Two qubits, and two modes with rotating-wave coupling

With Pauli matrices X, Y, Z and untruncated oscillators a and b, in units of a's quantum,
H = a†a + 1.5b†b + [(0.6X₁ − 0.6iY₁)a† + h.c.] + [(0.5(X₁ + X₂) − 0.5i(Y₁ + Y₂))b† + h.c.].
Bound the ground energy E from below, by sums of squares and by constraints on the ground state's moments.

Bounds are rounded outwards (lower ones down, upper ones up). Gaps and percentages come from the printed numbers.

H is real and commutes with Z₁Z₂(−1)^(a†a + b†b). A Ritz state with up to 2 quanta gives E ≤ −1.70631972, which is S ≈ 1.71 below the uncoupled level at 0. Dropping the squares A†A with A = 0.6X₁ − 0.6iY₁ + a and 1.5A†A with A = (1/3)(X₁ + X₂) − (1/3)i(Y₁ + Y₂) + b leaves −104/75 − (79/75)Z₁ − (1/3)Z₂ − (1/3)(X₁X₂ + Y₁Y₂), so E ≥ −2.7734, a gap of 0.62 S.

Any other squares A†A may be dropped too, if what remains acts on the qubits alone. Letting A combine a, a†, b, b† and qubit operators of the same symmetry gives −1.9791, closing 74% of that gap. Further terms in A, the best pair first, with the runners-up in brackets:
Z₁a and Z₁a†: −1.7805, 93% closed (in their place, the pair with Z₁b would reach about −1.8836 and that with Z₁Z₂a −1.9173).
Z₁b and Z₁b†: −1.7303, 98% closed (in their place, the pair with Z₂b would reach about −1.7348 and that with Z₂a −1.7711).
Z₂b and Z₂b†: −1.7109, 99.6% closed (in their place, the pair with Z₁Z₂b would reach about −1.7109 and that with Z₂a −1.7233).

Pruned and rounded, such a certificate is H = R + Σ Qᵢⱼvᵢ†vⱼ, with Q positive semidefinite and given by its lower triangle:
v = (X₁, iY₁, X₂, iY₂, a, b, b†, Z₁a, Z₁a†),
Q = [0.532; 0, 0.532; 0, −0.171, 0.304; −0.171, 0, 0, 0.304; 0, 0, 0, 0, 0.001; 0.384, −0.384, 0.442, −0.442, 0, 1.375; 0.116, 0.116, 0.058, 0.058, 0, 0, 0.125; −0.389, 0.389, 0.053, −0.053, 0, −0.104, 0, 0.828; 0.211, 0.211, −0.053, −0.053, 0, 0, 0.104, 0, 0.171].
Expanding reproduces H's terms with oscillators, for example:
X₁a: 0.389 + 0.211 = 0.6
iY₁a: 0.389 + 0.211 = 0.6
X₁b: 0.384 + 0.116 = 0.5
iY₁b: 0.384 + 0.116 = 0.5
X₂b: 0.442 + 0.058 = 0.5
iY₂b: 0.442 + 0.058 = 0.5
a†a: 0.001 + 0.828 + 0.171 = 1
b†b: 1.375 + 0.125 = 1.5
Z₁X₂a: 0.053 − 0.053 = 0
iZ₁Y₂a: 0.053 − 0.053 = 0
What remains is R = −1.968, so E ≥ −1.968. This short version closes 75% of the first gap.

Allowing every A that is linear in the oscillators is the same as minimizing ⟨H⟩ over moments of degree 2 with all ⟨A†A⟩ ≥ 0, and gives −1.70631974. An eigenstate also has ⟨[H, O]⟩ = 0.
A ground state has ⟨O†[H, O]⟩ ≥ 0 as well, since O cannot lower its energy. The cases that limit the fourth moments are
O = a²: ⟨1.2X₁a†²a − 1.2iY₁a†²a + 2a†²a²⟩ ≤ 0.
O = ab: ⟨0.5(X₁a†b†a + X₂a†b†a) − 0.5i(Y₁a†b†a + Y₂a†b†a) + 0.6X₁a†b†b − 0.6iY₁a†b†b + 2.5a†b†ab⟩ ≤ 0.
O = b²: ⟨X₁b†²b + X₂b†²b − i(Y₁b†²b + Y₂b†²b) + 3b†²b²⟩ ≤ 0.

In the table O runs over the products whose commutator fits the degree, and ⟨Oᵢ†[H, Oⱼ]⟩ is a positive matrix. A row keeps the bound from a subset of its constraints if that came out higher.
constraints | moments | lower bound | gap/S | time
degree 2: squares | 65 | −1.70631974* | 1.2e-8 | 20 ms
and [H, O] | 65 | −1.70631974* | 1.2e-8 | 20 ms
and O†[H, O] | 65 | −1.70631974* | 1.2e-8 | 40 ms
degree 4: squares alone | 291 | −1.70631973* | 5.8e-9 | 0.1 s
and O†[H, O] for O = a², ab, b² | 291 | −1.70631973* | 5.8e-9 | 0.2 s
and [H, O] | 291 | −1.70631973* | 5.8e-9 | 0.2 s
and O†[H, O] | 291 | −1.70631973* | 5.8e-9 | 1 s
*Proved, but the solver was too inaccurate to tell whether these constraints give more.
The solver's residuals are bounded with the ground state's ‖aᵏψ‖ ≤ 1.2ᵏ and ‖bᵏψ‖ ≤ (4/3)ᵏ, which follow from taking those powers for O. Maximizing ⟨H⟩ under the last row's constraints gives E ≤ −1.70594 with no trial state.

With ⟨H⟩ held below the Ritz bound, the sixth row encloses these moments of the equal mixture of ground states:
moment | first row's optimum (uncertified) | proved
⟨X₁a⟩ | −0.374 | [−0.3737, −0.3736]
⟨iY₁a⟩ | −0.374 | [−0.3737, −0.3736]
⟨X₁b⟩ | −0.360 | [−0.3602, −0.3601]
⟨iY₁b⟩ | −0.360 | [−0.3602, −0.3601]
⟨X₂b⟩ | −0.458 | [−0.4582, −0.4581]
⟨iY₂b⟩ | −0.458 | [−0.4582, −0.4581]
⟨a²⟩ | within 1e-4 of 0 | [−0.0001, 0.0001]
⟨a†a⟩ | 0.231 | [0.2307, 0.2308]
⟨b†b⟩ | 0.398 | [0.3975, 0.3976]